The best order of 7 unequal inverse-square repellers in a linear harmonic trap

7 classical particles move on the x axis: 3 of kind A (charge q = 4, trap energy 0.5x²), 3 of kind B (charge q = 6, trap energy 0.5x²) and 1 of kind C (charge q = 9, trap energy 0.5x²). A pair at distance r adds qq′/r². Find the order in the ground state, and enclose its energy E₀.

Bounds, including the cost of other orders, are rounded outwards (lower ones down, upper ones up), and the closest rival's energy down and its slack up. Percentages come from the printed bounds.

Clusters first. Write each trap energy as kx²/2. The k total 7, so Lagrange's identity bounds the trap energy below by Σ_pairs kk′r²/14, and each pair can be minimized alone.
pair | number | energy | best r | minimum
AA | 3 | (1/14)r² + 16/r² | 3.869 | 2.1381
AB | 9 | (1/14)r² + 24/r² | 4.281 | 2.6186
AC | 3 | (1/14)r² + 36/r² | 4.738 | 3.2071
BB | 3 | (1/14)r² + 36/r² | 4.738 | 3.2071
BC | 3 | (1/14)r² + 54/r² | 5.244 | 3.9279
So E₀ ≥ 61.00. The sum of a triple's three such pair energies has the minimum (certified as below) AAA 7.856 (×1), AAB 8.834 (×9), AAC 10.026 (×3), BAB 9.885 (×9), BAC 11.171 (×9), BBB 11.784 (×1), BBC 13.251 (×3). Each pair lies in 5 triples, and dividing the total by 5 gives E₀ ≥ 71.69. The 35 clusters of 4, divided by 10, give 81.42. The 21 clusters of 5, divided by 10, give 90.40.

In a fixed order each pair energy is convex in x′ − x, so it lies above its tangent at trial positions, a constant force 2qq′/r³. The particles then decouple. With G the net force on one from the others, minimizing kx²/2 − Gx gives E ≥ E_trial − Σ (kx − G)²/(2k) for that whole order. Take BBAAABC at −6.02, −3.58, −1.67, −0.05, 1.56, 3.49, 6.27. For each later particle, a row gives the distance, the pair energy and the force on that particle.
B₁ | 2.44, 6.047, 4.956 | 4.35, 1.268, 0.583 | 5.97, 0.673, 0.226 | 7.58, 0.418, 0.11 | 9.51, 0.398, 0.084 | 12.29, 0.358, 0.058
B₂ | 1.91, 6.579, 6.889 | 3.53, 1.926, 1.091 | 5.14, 0.908, 0.353 | 7.07, 0.72, 0.204 | 9.85, 0.557, 0.113
A₃ | 1.62, 6.097, 7.527 | 3.23, 1.534, 0.95 | 5.16, 0.901, 0.349 | 7.94, 0.571, 0.144
A₄ | 1.61, 6.173, 7.668 | 3.54, 1.915, 1.082 | 6.32, 0.901, 0.285
A₅ | 1.93, 6.443, 6.677 | 4.71, 1.623, 0.689
B₆ | 2.78, 6.987, 5.027
particle | G | kx | slack
B₁ | −6.017 | −6.02 | 4.5×10⁻⁶
B₂ | −3.694 | −3.58 | 0.0065
A₃ | −1.498 | −1.67 | 0.015
A₄ | −0.191 | −0.05 | 0.0099
A₅ | 1.715 | 1.56 | 0.012
B₆ | 3.369 | 3.49 | 0.0073
C₇ | 6.316 | 6.27 | 0.0011
The rows' pair energies sum to 9.162 + 10.69 + 9.103 + 8.989 + 8.066 + 6.987, and the trap adds 52.887. The minimum for BBAAABC is therefore in [105.832, 105.884].

trial for BBAAABC | lower | upper | gap/E₀
equal spacing 2 from −6, matched to the equilibrium | −27 | 113 | 132%
equilibrium rounded to 0.1 | 103.7 | 106.0 | 2.2%
equilibrium rounded to 0.01 | 105.832 | 105.884 | 0.049%
equilibrium rounded to 0.001 | 105.882645 | 105.882706 | 5.8×10⁻⁵%
Measured from the final upper bound, the cluster bounds leave 42%, 32%, 23% and 15%.

The closest rival, BBAABAC, taken at −6.06, −3.63, −1.71, −0.1, 1.72, 3.62, 6.17, has the unbalanced forces −0.033, 0.064, −0.141, 0.21, −0.169, 0.048, 0.011, so it can't go below its energy less its slack, 107.033 − 0.051 = 106.982. Certifying all 70 orders (up to reflection) at their equilibria, in interval arithmetic, took 0.1 s. The table has the lowest 14 and the highest two.
rank | order | spacings | E, at least
1 | BBAAABC | 2.44, 1.92, 1.61, 1.62, 1.92, 2.79 | 105.882702
2 | BBAABAC | 2.43, 1.92, 1.62, 1.81, 1.90, 2.55 | 107.03
3 | BBBAAAC | 2.43, 2.13, 1.81, 1.61, 1.71, 2.55 | 107.15
4 | BABAABC | 2.22, 1.89, 1.81, 1.62, 1.92, 2.78 | 107.17
5 | BBABAAC | 2.43, 1.92, 1.81, 1.81, 1.71, 2.55 | 107.43
6 | BAAABBC | 2.22, 1.70, 1.61, 1.81, 2.13, 2.78 | 107.47
7 | BAABABC | 2.21, 1.70, 1.80, 1.81, 1.92, 2.78 | 107.66
8 | BABABAC | 2.21, 1.89, 1.81, 1.82, 1.90, 2.55 | 108.36
9 | BABBAAC | 2.21, 1.89, 2.02, 1.80, 1.70, 2.54 | 108.87
10 | BAABBAC | 2.21, 1.69, 1.80, 2.02, 1.90, 2.54 | 108.96
11 | BBAAACB | 2.43, 1.91, 1.61, 1.62, 2.17, 2.69 | 109.30
12 | ABBAABC | 2.12, 2.12, 1.81, 1.61, 1.92, 2.78 | 110.06
13 | ABAABBC | 2.12, 1.91, 1.61, 1.81, 2.13, 2.78 | 110.22
14 | ABABABC | 2.12, 1.91, 1.80, 1.81, 1.92, 2.78 | 110.45
69 | AABBCBA | 1.90, 1.85, 2.00, 2.25, 2.33, 2.09 | 122.13
70 | AABCBBA | 1.90, 1.85, 2.24, 2.24, 2.10, 2.09 | 122.67
The first equilibrium's energy is at most 105.882703. So 105.882702 ≤ E₀ ≤ 105.882703, and the ground state is BBAAABC. Any inequivalent order costs at least 1.1 more, about 1.0% of E₀.